Width of the third band of the optical superlattice −0.8 cos 2x + 1.5 cos 4x − 1.5 cos 6x + 0.8 cos 8x

An atom on the infinite line has H = −d²/dx² + V with V = −0.8 cos 2x + 1.5 cos 4x − 1.5 cos 6x + 0.8 cos 8x, of period π, in recoil units. Bound the width of band 3, counting the lowest as 1.

Bounds are rounded outwards (lower ones down, upper ones up). Percentages, and bounds on the width for this V, come from the printed numbers.

V is even, so by Floquet theory gap n lies between the levels aₙ and bₙ that grow out of cos nx and sin nx. Band 3 runs from max(a₂, b₂) to min(a₃, b₃), and bounding all four as below shows that these are a₂ and a₃. Subdividing the period proves V ≥ v = −2.26, against −4.6 from the amplitudes alone.

a₂ is the second level among 1, cos 2x, cos 4x, …, where
V × 1 = −0.8 cos 2x + 1.5 cos 4x − 1.5 cos 6x + 0.8 cos 8x
V cos 2x = −0.4 + 0.75 cos 2x − 1.15 cos 4x + 1.15 cos 6x − 0.75 cos 8x + 0.4 cos 10x
V cos 4x = 0.75 − 1.15 cos 2x + 0.4 cos 4x − 0.4 cos 6x + 0.75 cos 8x − 0.75 cos 10x + 0.4 cos 12x
Twice the mean of f(H − E)g, for f and g up to cos 4x, is the matrix

  [−2E, −0.8, 1.5]
  [−0.8, 4.75 − E, −1.15]
  [1.5, −1.15, 16.4 − E]

At E = 4.682 its pivots in Gaussian elimination (exact in sign) are −9.36, 0.136 and −0.0234. As two are negative, min–max gives a₂ < 4.682. On the omitted waves H − E ≥ q² + v − E, where q ≥ 6 is the wave number. So the Schur complement is at least the matrix minus Σ uuᵀ/(q² + v − E), with u each wave's column of couplings. For the lower bound take E = 4.622:

omitted | u | denominator
cos 6x | (−1.5, 1.15, −0.4) | 36 − 2.26 − 4.622 = 29.118
cos 8x | (0.8, −0.75, 0.75) | 64 − 2.26 − 4.622 = 57.118
cos 10x | (0, 0.4, −0.75) | 100 − 2.26 − 4.622 = 93.118
cos 12x | (0, 0, 0.4) | 144 − 2.26 − 4.622 = 137.118

The entries that change are
(1, 1): −9.244 − 2.25/29.118 − 0.64/57.118 ≈ −9.332477
(1, 2): −0.8 + 1.725/29.118 + 0.6/57.118 ≈ −0.730254
(1, 3): 1.5 − 0.6/29.118 − 0.6/57.118 ≈ 1.468890
(2, 2): 0.128 − 1.3225/29.118 − 0.5625/57.118 − 0.16/93.118 ≈ 0.071015
(2, 3): −1.15 + 0.46/29.118 + 0.5625/57.118 + 0.3/93.118 ≈ −1.121132
(3, 3): 11.778 − 0.16/29.118 − 0.5625/57.118 − 0.5625/93.118 − 0.16/137.118 ≈ 11.755449

The pivots become −9.33, 0.128 and 0.0647. As only one is negative, a₂ ≥ 4.622.

a₃ is the second level among cos x, cos 3x, cos 5x, …, where
V cos x = −0.4 cos x + 0.35 cos 3x − 0.35 cos 7x + 0.4 cos 9x
V cos 3x = 0.35 cos x − 0.75 cos 3x + 0.75 cos 7x − 0.75 cos 9x + 0.4 cos 11x
V cos 5x = −0.4 cos 7x + 0.75 cos 9x − 0.75 cos 11x + 0.4 cos 13x
Up to cos 5x the matrix is

  [0.6 − E, 0.35, 0]
  [0.35, 8.25 − E, 0]
  [0, 0, 25 − E]

At E = 8.266 its pivots are −7.67, −2.03×10⁻⁵ and 16.7. As two are negative, a₃ < 8.266. For the lower bound take E = 8.242:

omitted | u | denominator
cos 7x | (−0.35, 0.75, −0.4) | 49 − 2.26 − 8.242 = 38.498
cos 9x | (0.4, −0.75, 0.75) | 81 − 2.26 − 8.242 = 70.498
cos 11x | (0, 0.4, −0.75) | 121 − 2.26 − 8.242 = 110.498
cos 13x | (0, 0, 0.4) | 169 − 2.26 − 8.242 = 158.498

The entries that change are
(1, 1): −7.642 − 0.1225/38.498 − 0.16/70.498 ≈ −7.64745
(1, 2): 0.35 + 0.2625/38.498 + 0.3/70.498 ≈ 0.36107
(1, 3): 0 − 0.14/38.498 − 0.3/70.498 ≈ −0.00789
(2, 2): 0.008 − 0.5625/38.498 − 0.5625/70.498 − 0.16/110.498 ≈ −0.01604
(2, 3): 0 + 0.3/38.498 + 0.5625/70.498 + 0.3/110.498 ≈ 0.01849
(3, 3): 16.758 − 0.16/38.498 − 0.5625/70.498 − 0.5625/110.498 − 0.16/158.498 ≈ 16.73976

The pivots become −7.65, 0.00101 and 16.4. As only one is negative, a₃ ≥ 8.242.

So 3.56 ≤ a₃ − a₂ ≤ 3.644. With other numbers of waves in each sector:

waves | a₂ | a₃ | uncertainty/width | time
2 | [4.57, 4.82] | [8.243, 8.266] | 7.5% | 3 ms
3 | [4.622, 4.682] | [8.242, 8.266] | 2.3% | 2 ms
4 | [4.6267, 4.6363] | [8.2440, 8.2528] | 0.51% | 2 ms
5 | [4.62706, 4.62800] | [8.2442, 8.2456] | 0.065% | 2 ms
6 | [4.627082, 4.627133] | [8.2442855, 8.2442901] | 0.0015% | 2 ms
7 | [4.6270833, 4.6270871] | [8.2442855, 8.2442871] | 0.00015% | 2 ms

The width therefore lies in [3.6171984, 3.6172038], about 72% of the free value 9 − 4.

A band's Wannier function is centred on x = 0 if its two edges have the same parity, and on π/2 otherwise (Kohn, Zak). Certified with up to 24 waves, and rounded outwards:

band | bottom | top | centre
1 | a₀ ≥ −0.15 | a₁ ≤ 0.58 | 0
2 | b₁ ≥ 1.14 | b₂ ≤ 3.23 | 0
3 | a₂ ≥ 4.62 | a₃ ≤ 8.25 | 0
4 | b₃ ≥ 9.81 | b₄ ≤ 15.59 | 0
5 | a₄ ≥ 16.54 | a₅ ≤ 24.98 | 0

Changing one amplitude:

amplitude of cos 8x | width of band 3
−0.8 | [3.54, 3.55]
0 | [3.58, 3.59]
0.4 | [3.60, 3.61]
0.8 | [3.61, 3.62]
1.6 | [3.63, 3.64]
2.4 | [3.65, 3.66]